Bose–Hubbard model on the stacked triangular lattice at filling 1/2

Each site of the infinite stacked triangular lattice (triangular layers directly above one another) holds any number of bosons, n = b†b. A site has 6 in-plane bonds and 2 interlayer bonds.
H = −Σ_in-plane K_ij − 0.1 Σ_interlayer K_ij + Σ u_i, with K_ij = b_i†b_j + h.c. and u = 8n(n − 1).
Bound e, the lowest energy per site at mean density ⟨n⟩ = 1/2.

Bounds and percentage ranges are rounded outwards (lower ends down, upper ends up). Gaps and other percentages come from the printed numbers.

Anderson's bound writes H as a sum of overlapping cluster Hamiltonians h, each at least its lowest level. A chemical potential handles the density: replacing u by v = u + n shifts e by 0.5. Each h conserves N = Σ n, so small N can be diagonalized (levels at or near the minimum are rounded down, to certified floors). For the tail of large N, h is bounded by a sum of one-site floors, since ±K_ij ≤ n_i + n_j.
An in-plane bond has h = −K₁₂ + (5/31)(v₁ + v₂). On |1, 1⟩, |2, 0⟩ (symmetrized) it is [10/31, −2; −2, 90/31]. For N = 0…2 the lowest levels are 0, −0.8388, −0.767. For whole n the floor is (40/31)n² − (66/31)n ≥ 2n − 96/31 on each end, so h ≥ 2N − 192/31, which is at least −0.1936 from N = 3 on.
An interlayer bond has 0.1 times the h of an in-plane bond.
So e ≥ −0.5 + 3 × (−0.8388) − 0.0839 ≥ −3.101.

For the star of bonds around a site, let h be 0.53u + 1.25n at the centre, plus the mean of 0.46u + 1.19n − 3K over its 6 in-plane neighbours, plus the mean of 0.01u + 0.03n − 0.1K over its 2 interlayer neighbours. For N = 0…8 the lowest levels are 0, −0.611, −0.917, −1.059, −1.0913, −1.0919, −1.068, −1.003, −0.911, and none is below −0.786 from there to N = 20. For whole n the floor is 4.24n² − 6.09n ≥ 0.6n − 2.45 on the centre, (46/75)n² − 0.915n ≥ 0.6n − 541/600 on each of 6 tips and 0.04n² − 0.075n ≥ 0.6n − 2.84 on each of 2 tips, so h ≥ 0.6N − 13.54, which is at least −0.94 from N = 21 on. The stars add up to H with u replaced by u + 2.47n, so e ≥ −1.235 − 1.0919 ≥ −2.327.

Trial states bound e from above. The best Gutzwiller product of one-site states that was found has probabilities P(0), P(1), … ≈ 0.528, 0.445, 0.027, <0.001, … with |⟨b⟩| = 0.65. From its unrounded amplitudes, on-site energy 0.45018 and hopping −2.58017 give e ≤ −2.129. Products of clusters of 2 sites, holding 1/6 of the in-plane bonds, give −2.137. Those of 3 sites, holding 1/3 of the in-plane bonds, give −2.147. Those of 4 sites, holding 5/12 of the in-plane bonds, give −2.153.

In the table, a cluster's bonds first have equal weights within a class, each with its share of its ends. Then each u, n and bond gets its own weight. The chemical potential is optimized for every entry. Sectors up to the listed N (lower for a row's smaller clusters) are certified one by one, on symmetric states, which hold the lowest level by Perron–Frobenius. A star's rim is the bonds among its tips. Gaps from the reweighted bounds to −2.153 are relative to T = 2.59, the size of the hopping energy in the cluster product.
clusters | sites | N ≤ | states in the largest sector | e ≥ (equal) | e ≥ (reweighted) | gap | seconds
bonds | 2, 2 | 24 | 13 | −3.101 | −3.101 | 37% | 0.2
triangles + interlayer bonds | 3, 2 | 5 | 5 | −2.592 | −2.583 | 17% | 0.06
two triangles on one bond + interlayer bonds | 4, 2 | 6 | 30 | −2.580 | −2.565 | 16% | 0.1
stars | 9 | 19 | 13136 | −2.331 | −2.327 | 6.7% | 10
stars with their rims | 9 | 19 | 117798 | −2.349 | −2.326 | 6.7% | 180

Once averaged over the lattice's symmetries, a state has the same ⟨n⟩, ⟨u⟩ and ⟨K⟩ throughout each class, and reweighting exploits that. The optimum of the equally weighted stars with their rims has these uncertified averages:
part | averages | its best share of the class's u or K
α: 1 site of degree 8 | ⟨n⟩ = 0.50, ⟨u⟩ = 0.37 | 0.49
β: 6 sites of degree 3 | ⟨n⟩ = 0.51, ⟨u⟩ = 0.35 | 0.50
γ: 2 sites of degree 1 | ⟨n⟩ = 0.23, ⟨u⟩ = 0.04 | 0.01
6 in-plane bonds α–β | ⟨K⟩ = 0.87 | 0.93
2 interlayer bonds α–γ | ⟨K⟩ = 0.58 | 1.00
6 in-plane bonds β–β | ⟨K⟩ = 0.90 | 0.07
After reweighting, ⟨u⟩ = 0.36 on sites, ⟨K⟩ = 0.87 on in-plane bonds and ⟨K⟩ = 0.74 on interlayer bonds. Leaving the weights of n, of u or of the bonds unoptimized gives −2.339, −2.342 or −2.345. With all weights free, also making equivalent sites agree on every P(n) up to n = 4 adds nothing visible. At the reweighted optimum (−2.326) the 9-site cluster has N = 4 and 5 with weights 0.50 and 0.50, and P(n) ≈ 0.523, 0.455, 0.022, <0.001, … on a site of degree 8, against 0.527, 0.447, 0.026, <0.001, … in the cluster product. Thus −2.326 ≤ e ≤ −2.153, and the Gutzwiller bound is too high by 0.92% to 7.7% of T.

With the hopping scaled by s, using reweighted two triangles on one bond + interlayer bonds:
s | e ≥ | Gutzwiller e ≤ | its largest |⟨b⟩|
1/4 | −0.567 | −0.426 | 0.55
1/2 | −1.196 | −0.931 | 0.59
3/4 | −1.867 | −1.504 | 0.62
5/4 | −3.281 | −2.790 | 0.66
3/2 | −4.010 | −3.475 | 0.67
2 | −5.493 | −4.893 | 0.68
As e is concave in s, the true hopping energy at s = 1 is at least (−5.493 + 2.153)/1 = −3.34 and at most (−2.153 + 0.567)/0.75 < −2.114.